Supersymmetric fermions on a graph of six sites and eleven bonds

Spinless fermions may not occupy both ends of a bond, and the bonds are 1–2, 1–3, 1–4, 2–3, 2–4, 2–5, 3–5, 3–6, 4–5, 4–6, 5–6. Pᵢ projects on the states with all neighbours of i empty, and H = Σᵢ λᵢ²Pᵢ + Σ λᵢλⱼ(Pᵢc†ᵢcⱼPⱼ + h.c.), the second sum over bonds. Find the lowest eigenvalue E₀, and the particle numbers N at which it occurs, for
  (a) λ = (1, 1, 1, 1, 1, 1)
  (b) λ = (3, 1, 1, 1, 1, 3)
  (c) λ = (3, 1, 3, 3, 1, 3)
  (d) λ = (2, 1, 3, 3, 1, 2)

(a) Q = Σ λᵢcᵢPᵢ has Q² = 0 and QQ† + Q†Q = H. So H ≥ 0, and Q pairs every state of positive energy with one of the other parity. Counting configurations by N gives Witten's index 1 − 6 + 4 = −1, so E₀ = 0. With kets listing the occupied sites, created in ascending order, Q|i⟩ = λᵢ|∅⟩ and
  Q|15⟩ = −|1⟩ + |5⟩; Q|16⟩ = −|1⟩ + |6⟩; Q|26⟩ = −|2⟩ + |6⟩; Q|34⟩ = −|3⟩ + |4⟩
On N = 1 to 2, Q has the ranks 1, 4, whatever the λ, as rescaling each ket by the product of its λᵢ shows. A sector has as many zero-energy states as configurations, minus the ranks of Q into it and out of it. At N = 1 the number of zero-energy states is 6 − 1 − 4 = 1, namely |1⟩ + |2⟩ − 2|3⟩ − 2|4⟩ + |5⟩ + |6⟩. On that state Q gives the coefficients 1 + 1 − 2 − 2 + 1 + 1 on |∅⟩, and Q† gives −1 + 1 on |15⟩, −1 + 1 on |16⟩, −1 + 1 on |26⟩, 2 − 2 on |34⟩. All these sums vanish. So E₀ = 0, and it occurs only at N = 1.

(b) Now
  Q|15⟩ = −|1⟩ + 3|5⟩; Q|16⟩ = −3|1⟩ + 3|6⟩; Q|26⟩ = −3|2⟩ + |6⟩; Q|34⟩ = −|3⟩ + |4⟩
On N = 1 to 2, Q has the ranks 1, 4. At N = 1 the number of zero-energy states is 6 − 1 − 4 = 1, namely 3|1⟩ + |2⟩ − 10|3⟩ − 10|4⟩ + |5⟩ + 3|6⟩. On that state Q gives the coefficients 9 + 1 − 10 − 10 + 1 + 9 on |∅⟩, and Q† gives −3 + 3 on |15⟩, −9 + 9 on |16⟩, −3 + 3 on |26⟩, 10 − 10 on |34⟩. All these sums vanish. So E₀ = 0, and it occurs only at N = 1.

(c) Now
  Q|15⟩ = −|1⟩ + 3|5⟩; Q|16⟩ = −3|1⟩ + 3|6⟩; Q|26⟩ = −3|2⟩ + |6⟩; Q|34⟩ = −3|3⟩ + 3|4⟩
On N = 1 to 2, Q has the ranks 1, 4. At N = 1 the number of zero-energy states is 6 − 1 − 4 = 1, namely 9|1⟩ + 3|2⟩ − 10|3⟩ − 10|4⟩ + 3|5⟩ + 9|6⟩. On that state Q gives the coefficients 27 + 3 − 30 − 30 + 3 + 27 on |∅⟩, and Q† gives −9 + 9 on |15⟩, −27 + 27 on |16⟩, −9 + 9 on |26⟩, 30 − 30 on |34⟩. All these sums vanish. So E₀ = 0, and it occurs only at N = 1.

(d) Now
  Q|15⟩ = −|1⟩ + 2|5⟩; Q|16⟩ = −2|1⟩ + 2|6⟩; Q|26⟩ = −2|2⟩ + |6⟩; Q|34⟩ = −3|3⟩ + 3|4⟩
On N = 1 to 2, Q has the ranks 1, 4. At N = 1 the number of zero-energy states is 6 − 1 − 4 = 1, namely 6|1⟩ + 3|2⟩ − 5|3⟩ − 5|4⟩ + 3|5⟩ + 6|6⟩. On that state Q gives the coefficients 12 + 3 − 15 − 15 + 3 + 12 on |∅⟩, and Q† gives −6 + 6 on |15⟩, −12 + 12 on |16⟩, −6 + 6 on |26⟩, 15 − 15 on |34⟩. All these sums vanish. So E₀ = 0, and it occurs only at N = 1.